Proving Temple's hypothesis for ¹A₁, ³A₁ and ³B₂ in LiH₅⁶⁺ (centred trigonal bipyramid, R = 1.5 bohr)

Two electrons move in the continuum around fixed nuclei: H(2) and H(3) are the poles of a trigonal bipyramid and Li, H(4) and H(5) its equator, all at a distance R from H(1) at its centre, where R = 1.5. In atomic units Ĥ = h₁ + h₂ + 1/r₁₂, with h = −∇²/2 − 1/r_H(1) − 1/r_H(2) − 1/r_H(3) − 3/r_Li − 1/r_H(4) − 1/r_H(5). Energies omit the nuclear repulsion, 4·1/1.5 + 3/1.5 + 4·1/2.1213 + 2·3/2.1213 + 1/2.5981 + 2·3/2.5981 + 1/3 ≈ 12.408. The point group is C2v, with H(1) at (0, 0, −0.38), H(2) at (0, 1.50, −0.38), Li at (0, 0, 1.13) and H(4) at (1.30, 0, −1.13) and the others placed by symmetry. In each of the sectors ¹A₁ (totally symmetric), ³A₁ and ³B₂ (transforming like y), the levels are E₀ ≤ E₁ ≤ …, with each multiplet counted once. How much repulsion must a bound on E₁ keep for Temple's inequality to bound E₀?

Bounds are rounded outwards (lower ones and ρ down, upper ones up). Gaps and widths come from the printed numbers, and the gaps are rounded up.

For a normalized ψ of K symmetrized correlated Gaussians, λ = ⟨Ĥ⟩ is an upper bound and r = (Ĥ − λ)ψ is the residual. If λ < ρ ≤ E₁, then (Ĥ − E₀)(Ĥ − ρ) ≥ 0, which gives Temple's E₀ ≥ λ − ‖r‖²/(ρ − λ). Even with half its kinetic energy, h is certified to stay above −13.9. So with T the electrons' kinetic energy and any s > 0, Ĥ + c ≥ (T + s)/2 for c = 27.8 + s/2. Dividing the product by Ĥ + c discounts the residual's short wavelengths, and gives the weighted bound E₀ ≥ λ − μ(ρ + c)/(ρ − λ) for a certified μ ≥ 2⟨r|(T + s)⁻¹|r⟩. Both norms are rounded up far enough to cover the rounding of λ.

The states of h below −1.48 are counted by the eigenvalues above 1 of its Birman–Schwinger kernel. Expanding that in 1710 Sturmians, with a bound on the rest, shows that eigenvalue number 28 is at most 0.975, so there are only 27: 12×a₁ + 6×b₂ + 6×b₁ + 3×a₂. Gaussian orbitals |i⟩ approximate those, and 4×a₁ + 2×b₁ + b₂ more, marked °, allow for correlation. Bounds on their residuals prove h ≥ Σ eᵢ|i⟩⟨i| − 1.48(1 − P), where P projects on all 34. These are the main ones used below, with their radius about the centre of charge, their mean inverse distance from each kind of centre (which shows where they sit) and their e:

orbital | √⟨r²⟩ | ⟨1/r_H(1)⟩ | ⟨1/r_H(2)⟩ | ⟨1/r_Li⟩ | ⟨1/r_H(4)⟩ | e
1a₁ | 1.21 | 0.71 | 0.48 | 2.95 | 0.40 | −6.920
2a₁ | 1.15 | 1.41 | 0.67 | 0.78 | 0.65 | −4.741
1b₂ | 1.56 | 0.75 | 0.81 | 0.64 | 0.48 | −3.829
3a₁ | 1.8 | 0.77 | 0.52 | 0.66 | 0.72 | −3.239
4a₁ | 2.0 | 0.73 | 0.69 | 0.61 | 0.42 | −3.092
2b₂ | 1.9 | 0.58 | 0.59 | 0.75 | 0.43 | −2.899
5a₁ | 2.0 | 0.56 | 0.58 | 0.62 | 0.50 | −2.781
3b₂ | 2.8 | 0.50 | 0.47 | 0.44 | 0.35 | −2.153
7a₁ | 2.5 | 0.52 | 0.45 | 0.51 | 0.48 | −2.092
4b₂ | 2.5 | 0.48 | 0.53 | 0.44 | 0.44 | −2.016
5b₂ | 2.7 | 0.42 | 0.43 | 0.40 | 0.39 | −1.801
6b₂ | 3.4 | 0.37 | 0.35 | 0.41 | 0.30 | −1.673
13a₁° | 2.3 | 0.67 | 0.54 | 1.50 | 0.44 | −1.134
7b₂° | 2.4 | 0.54 | 0.54 | 1.16 | 0.37 | −0.882

Without repulsion a configuration has its bare energy, the sum of its e. A state with an electron outside P is only known to lie above −6.920 − 1.48 = −8.400, a ceiling on every bound from these orbitals. Bazley's projection restores part of the repulsion: by Cauchy–Schwarz, 1/r₁₂ is at least the operator that is (Q r₁₂ Q)⁻¹ on a set Q of configurations and 0 elsewhere, so that replacement lowers every level. A bound is set either by an eigenvalue of the matrix inside Q or by something left outside. Q starts from the lowest two configurations. Each later step adds the lowest one outside if that holds the bound down, and otherwise the one that gains most at that step. The first few give a certificate: with their bare energies D on a diagonal and a rounded matrix M ≥ Q r₁₂ Q, completing squares in D + M⁻¹ − x leaves as many negative ones as there are eigenvalues below x. That is done with the exact M⁻¹ and shown rounded, without terms under 0.0005, and rounding M and x can leave it a little below the table's row for the same configurations. The conclusions use each table's last row, and not these short certificates. Each table also shows how far below λ the two bounds on E₀ fall with that ρ, rounded up.

¹A₁ has 16·17/2 (a₁⊗a₁) + 7·8/2 (b₂⊗b₂) + 8·9/2 (b₁⊗b₁) + 3·4/2 (a₂⊗a₂) = 206 configurations. With K = 128 (76 s), λ = −12.176981, ‖r‖² = 0.610, s = 5, c = 30.3 and μ = 1.83×10⁻⁵.

added to Q | its bare energy | ρ set by | ρ | ρ − λ | Temple gap | weighted gap
nothing |  | 1a₁ 2a₁ | −11.661 | 0.515981 | 1.19 | 0.000662
(1a₁)² | −6.920 − 6.920 = −13.840 | 1a₁ 2a₁ | −11.661 | 0.515981 | 1.19 | 0.000662
1a₁ 2a₁ | −6.920 − 4.741 = −11.661 | Q's matrix | −11.033 | 1.143981 | 0.534 | 0.000309
1a₁ 3a₁ | −6.920 − 3.239 = −10.159 | Q's matrix | −11.000 | 1.176981 | 0.519 | 0.000301
1a₁ 13a₁° | −6.920 − 1.134 = −8.054 | Q's matrix | −10.995 | 1.181981 | 0.517 | 0.000299
1a₁ 7a₁ | −6.920 − 2.092 = −9.012 | Q's matrix | −10.988 | 1.188981 | 0.514 | 0.000298
1a₁ 5a₁ | −6.920 − 2.781 = −9.701 | Q's matrix | −10.982 | 1.194981 | 0.511 | 0.000296
all 206 |  | Q's matrix | −10.946 | 1.230981 | 0.496 | 0.000288

Dropping the repulsion already gives ρ > λ. For the first three, with x = −11.001:

rows of M | rows of M⁻¹, to four decimals | diagonal of D + M⁻¹ − x
0.751  −0.190  −0.050 | 1.3810  0.1769  0.0710 | −1.4580
−0.190  1.684  −0.500 | 0.1769  0.6591  0.1526 | −0.0009
−0.050  −0.500  2.217 | 0.0710  0.1526  0.4871 | 1.3291

The quadratic form is about −1.458(v₁ − 0.121v₂ − 0.049v₃)² + 1.333(v₃ + 0.121v₂)² + 0.0011v₂². Outside Q nothing is below 1a₁ 4a₁ at −10.012, so E₁ ≥ −11.001, against the table's −11.000.

³A₁ has 16·15/2 (a₁⊗a₁) + 7·6/2 (b₂⊗b₂) + 8·7/2 (b₁⊗b₁) + 3·2/2 (a₂⊗a₂) = 172 configurations. With K = 128 (72 s), λ = −11.040527, ‖r‖² = 0.633, s = 10, c = 32.8 and μ = 4.64×10⁻⁵.

added to Q | its bare energy | ρ set by | ρ | ρ − λ | Temple gap | weighted gap
nothing |  | 1a₁ 3a₁ | −10.159 | 0.881527 | 0.719 | 0.001192
1a₁ 2a₁ | −6.920 − 4.741 = −11.661 | 1a₁ 3a₁ | −10.159 | 0.881527 | 0.719 | 0.001192
1a₁ 3a₁ | −6.920 − 3.239 = −10.159 | 1a₁ 4a₁ | −10.012 | 1.028527 | 0.616 | 0.001029
1a₁ 4a₁ | −6.920 − 3.092 = −10.012 | 1a₁ 5a₁ | −9.701 | 1.339527 | 0.473 | 0.000801
1a₁ 5a₁ | −6.920 − 2.781 = −9.701 | Q's matrix | −9.690 | 1.350527 | 0.469 | 0.000794
1a₁ 7a₁ | −6.920 − 2.092 = −9.012 | Q's matrix | −9.674 | 1.366527 | 0.464 | 0.000786
1a₁ 13a₁° | −6.920 − 1.134 = −8.054 | Q's matrix | −9.665 | 1.375527 | 0.461 | 0.000781
all 172 |  | Q's matrix | −9.643 | 1.397527 | 0.453 | 0.000769

Dropping the repulsion already gives ρ > λ. For the first three, with x = −9.69:

rows of M | rows of M⁻¹, to four decimals | diagonal of D + M⁻¹ − x
1.786  −0.431  −0.137 | 0.5901  0.1123  0.0402 | −1.3809
−0.431  2.271  −0.015 | 0.1123  0.4617  0.0109 | −0.0073
−0.137  −0.015  2.052 | 0.0402  0.0109  0.4901 | 0.1681

The quadratic form is about −1.381(v₁ − 0.081v₂ − 0.029v₃)² + 0.169(v₃ + 0.084v₂)² + 0.0007v₂². Outside Q nothing is below 1a₁ 5a₁ at −9.701, so E₁ ≥ −9.701.

³B₂ has 16·7 (a₁⊗b₂) + 8·3 (b₁⊗a₂) = 136 configurations. With K = 128 (76 s), λ = −10.16451, ‖r‖² = 0.571, s = 10, c = 32.8 and μ = 4.78×10⁻⁵.

added to Q | its bare energy | ρ set by | ρ | ρ − λ | Temple gap | weighted gap
nothing |  | 1a₁ 2b₂ | −9.819 | 0.34551 | 1.66 | 0.00318
1a₁ 1b₂ | −6.920 − 3.829 = −10.749 | 1a₁ 2b₂ | −9.819 | 0.34551 | 1.66 | 0.00318
1a₁ 2b₂ | −6.920 − 2.899 = −9.819 | Q's matrix | −9.257 | 0.90751 | 0.630 | 0.00125
1a₁ 6b₂ | −6.920 − 1.673 = −8.593 | Q's matrix | −9.247 | 0.91751 | 0.623 | 0.00123
1a₁ 7b₂° | −6.920 − 0.882 = −7.802 | Q's matrix | −9.236 | 0.92851 | 0.615 | 0.00122
1a₁ 4b₂ | −6.920 − 2.016 = −8.936 | Q's matrix | −9.226 | 0.93851 | 0.609 | 0.00121
1a₁ 5b₂ | −6.920 − 1.801 = −8.721 | Q's matrix | −9.223 | 0.94151 | 0.607 | 0.00120
all 136 |  | Q's matrix | −9.206 | 0.95851 | 0.596 | 0.00118

Dropping the repulsion already gives ρ > λ. For the first three, with x = −9.248:

rows of M | rows of M⁻¹, to four decimals | diagonal of D + M⁻¹ − x
1.883  −0.400  −0.051 | 0.5574  0.1210  0.0222 | −0.9436
−0.400  1.909  −0.358 | 0.1210  0.5612  0.0642 | −0.0098
−0.051  −0.358  3.225 | 0.0222  0.0642  0.3176 | 0.9726

The quadratic form is about 0.973(v₃ + 0.023v₁ + 0.066v₂)² − 0.944(v₁ − 0.127v₂)² + 0.0011v₂². Outside Q nothing is below 1a₁ 3b₂ at −9.073, so E₁ ≥ −9.248, against the table's −9.247.

Below, E₀ is enclosed by λ and the smallest gap. Separate Ritz calculations bound E₁ from above. The width of E₀'s enclosure is given relative to the ionization energy (the ion's ground energy, from a separate trial function, less this level's upper bound: −6.915 + 12.176 = 5.261 for ¹A₁, −6.915 + 11.040 = 4.125 for ³A₁, −6.915 + 10.164 = 3.249 for ³B₂).

sector | leading configurations of E₀ → E₁ (uncertified) | E₀ | width | E₁ | E₁ − E₀
¹A₁ | (1a₁)² (93%) → 1a₁ 2a₁ (91%) | [−12.177269, −12.176981] | 0.0055% | [−10.946, −10.894] | [1.230, 1.284]
³A₁ | 1a₁ 2a₁ (98%) → 1a₁ 3a₁ (92%) | [−11.041296, −11.040527] | 0.019% | [−9.643, −9.623] | [1.397, 1.419]
³B₂ | 1a₁ 1b₂ (97%) → 1a₁ 2b₂ (93%) | [−10.16569, −10.16451] | 0.036% | [−9.206, −9.176] | [0.958, 0.990]

The second Ritz value of ψ's Gaussians, −10.876 in ¹A₁, −9.558 in ³A₁ and −9.125 in ³B₂, is above E₁ and would be a false ρ. The lowest triplet is ³A₁, as the same methods give ³B₂ ≥ −10.16569, ³B₁ ≥ −10.031 and ³A₂ ≥ −8.994.